Temple and Lehmann bounds for a Cornell potential with a Gaussian contact term for charmonium in the s wave

In the continuum in three dimensions, H = −0.625∇² + V(r), in GeV and GeV⁻¹, for two quarks of mass 1.6, with V(r) = −0.5/r + 0.18r + 0.2e^(−r²). Bound the lowest level E with ℓ = 0, using N-term polynomials in r times r e^(−0.7r) or in r² times r e^(−0.175r²) as reduced radial functions. Errors are relative to the kinetic energy.

Bounds are rounded outwards (lower ones down, upper ones up), and Temple's parameter ρ is rounded down. Errors and the gap come from the printed numbers.

Temple's bound, E ≥ ⟨H⟩ − σ²/(ρ − ⟨H⟩) with σ² = ⟨H²⟩ − ⟨H⟩², follows from (H − E)(H − ρ) ≥ 0. It needs a ρ above ⟨H⟩ and no higher than the rest of this sector's spectrum. Interval arithmetic shows V ≥ 1.2189 − 0.007875/sinh²(0.25r) − 1.49664453125 sech²(0.25r). That Pöschl–Teller potential, a constant plus 0.625[α²s(s − 1)/sinh²(αr) − α²b(b + 1) sech²(αr)] with α = 0.25, s = 0.72 and b = 5.71, adds 0.625[−α²(b − s − 2n)²] to that constant for n nodes. It therefore has its second level at 1.2189 + 0.625[−(0.25·2.99)²] ≈ 0.8697, so take ρ = 0.86. For reference, node counting gives 0.34974496 < E < 0.34974497, with a kinetic energy near 0.320. The tables give the N-term Ritz upper bound, that state's variance and Temple bound, and Lehmann's lower bound. Brackets give errors from the middle of the node count's interval.

For u = r e^(−0.7r), Hu/u = 0.375/r − 0.30625 + 0.18r + 0.2e^(−r²). ⟨1/r⟩ = 0.7, ⟨r⟩ = 15/7 ≈ 2.142857 and ⟨e^(−r²)⟩ ≈ 0.1528857, so ⟨H⟩ ≈ 0.372541. The square is 0.140625/r² − 0.2296875/r + 0.2287890625 − 0.11025r + 0.0324r² + 0.15e^(−r²)/r − 0.1225e^(−r²) + 0.072r e^(−r²) + 0.04e^(−2r²), so ⟨H²⟩ ≈ 0.13781 − 0.16078 + 0.22879 − 0.23625 + 0.19837 + 0.03575 − 0.01873 + 0.00946 + 0.00312 ≈ 0.19754 and σ² ≈ 0.05875. Temple subtracts 0.05875/0.4875 ≈ 0.1205.
With u normalized and ru added, the matrices of 1, H and H² are S ≈ [[1, 2.14286], [2.14286, 6.12245]], H ≈ [[0.372541, 0.84706], [0.84706, 3.51691]] and G ≈ [[0.197539, 0.261226], [0.261226, 3.00782]]. From the unrounded entries, Ritz's equation is λ² − 1.41611λ + 0.387220 ≈ 0. Lehmann's bound, the best Temple bound in the span, is the root below ρ of det(G − ρH − λ(H − ρS)), here λ² − 5.07834λ + 1.55203 ≈ 0.
N | Ritz | its σ² | its Temple bound | Lehmann
1 | 0.373 (7.3%) | 0.0588 | 0.252 (31%) | 0.252 (31%)
2 | 0.371 (6.6%) | 0.0813 | 0.204 (46%) | 0.326 (7.4%)
3 | 0.3552 (1.7%) | 0.0110 | 0.333 (5.2%) | 0.3460 (1.2%)
4 | 0.35028 (0.17%) | 0.004884 | 0.3406 (2.9%) | 0.3471 (0.83%)
6 | 0.34999 (0.077%) | 0.00272 | 0.3446 (1.6%) | 0.34886 (0.28%)
8 | 0.3497510 (0.0019%) | 0.0000840 | 0.34958 (0.052%) | 0.349654 (0.028%)
At N = 8 (1.6 s), the Ritz state's innermost 1% of probability carries 69% of σ², and its outermost 1% carries 13%. The node count's ρ = 0.925 would take Lehmann's bound to 0.349706 (0.012%).

For u = r e^(−0.175r²), Hu/u = −0.5/r + 0.65625 + 0.18r − 0.0765625r² + 0.2e^(−r²). ⟨1/r⟩ = √35/(5√π) ≈ 0.6675581, ⟨r⟩ = 4√35/(7√π) ≈ 1.907309, ⟨r²⟩ = 30/7 ≈ 4.285714 and ⟨e^(−r²)⟩ = 7√21/243 ≈ 0.1320084, so ⟨H⟩ ≈ 0.364063. The square is 0.25/r² − 0.65625/r + 0.2506640625 + 0.3128125r − 0.06808828125r² − 0.0275625r³ + 0.00586181640625r⁴ − 0.2e^(−r²)/r + 0.2625e^(−r²) + 0.072r e^(−r²) − 0.030625r²e^(−r²) + 0.04e^(−2r²), so ⟨H²⟩ ≈ 0.1750000 − 0.4380850 + 0.2506641 + 0.5966301 − 0.2918069 − 0.3004012 + 0.1794434 − 0.0346141 + 0.0346522 + 0.0092304 − 0.0044920 + 0.0022991 ≈ 0.178520 and σ² ≈ 0.045978. Temple subtracts 0.045978/0.49594 ≈ 0.09271.
Adding r²u gives S ≈ [[1, 4.28571], [4.28571, 30.6122]], H ≈ [[0.364063, 1.50623], [1.50623, 18.7864]] and G ≈ [[0.17852, 0.589553], [0.589553, 15.8641]]. From the unrounded entries, Ritz's equation is λ² − 1.39002λ + 0.373273 ≈ 0. Lehmann's is λ² − 1.89668λ + 0.453987 ≈ 0.
N | Ritz | its σ² | its Temple bound | Lehmann
1 | 0.3641 (4.5%) | 0.0460 | 0.271 (25%) | 0.271 (25%)
2 | 0.364 (4.5%) | 0.0444 | 0.274 (24%) | 0.280 (22%)
3 | 0.3543 (1.4%) | 0.0359 | 0.283 (21%) | 0.304 (14%)
4 | 0.3537 (1.2%) | 0.0355 | 0.283 (21%) | 0.306 (14%)
6 | 0.3521 (0.74%) | 0.0324 | 0.288 (19%) | 0.313 (11%)
8 | 0.3514 (0.52%) | 0.0301 | 0.292 (18%) | 0.315 (11%)
At N = 8 (0.1 s), the Ritz state's innermost 1% of probability carries 85% of σ², and its outermost 1% carries 1%.

With ρ = 0.86, the tables give at best 0.349654 ≤ E ≤ 0.3497510, a gap of 0.030%.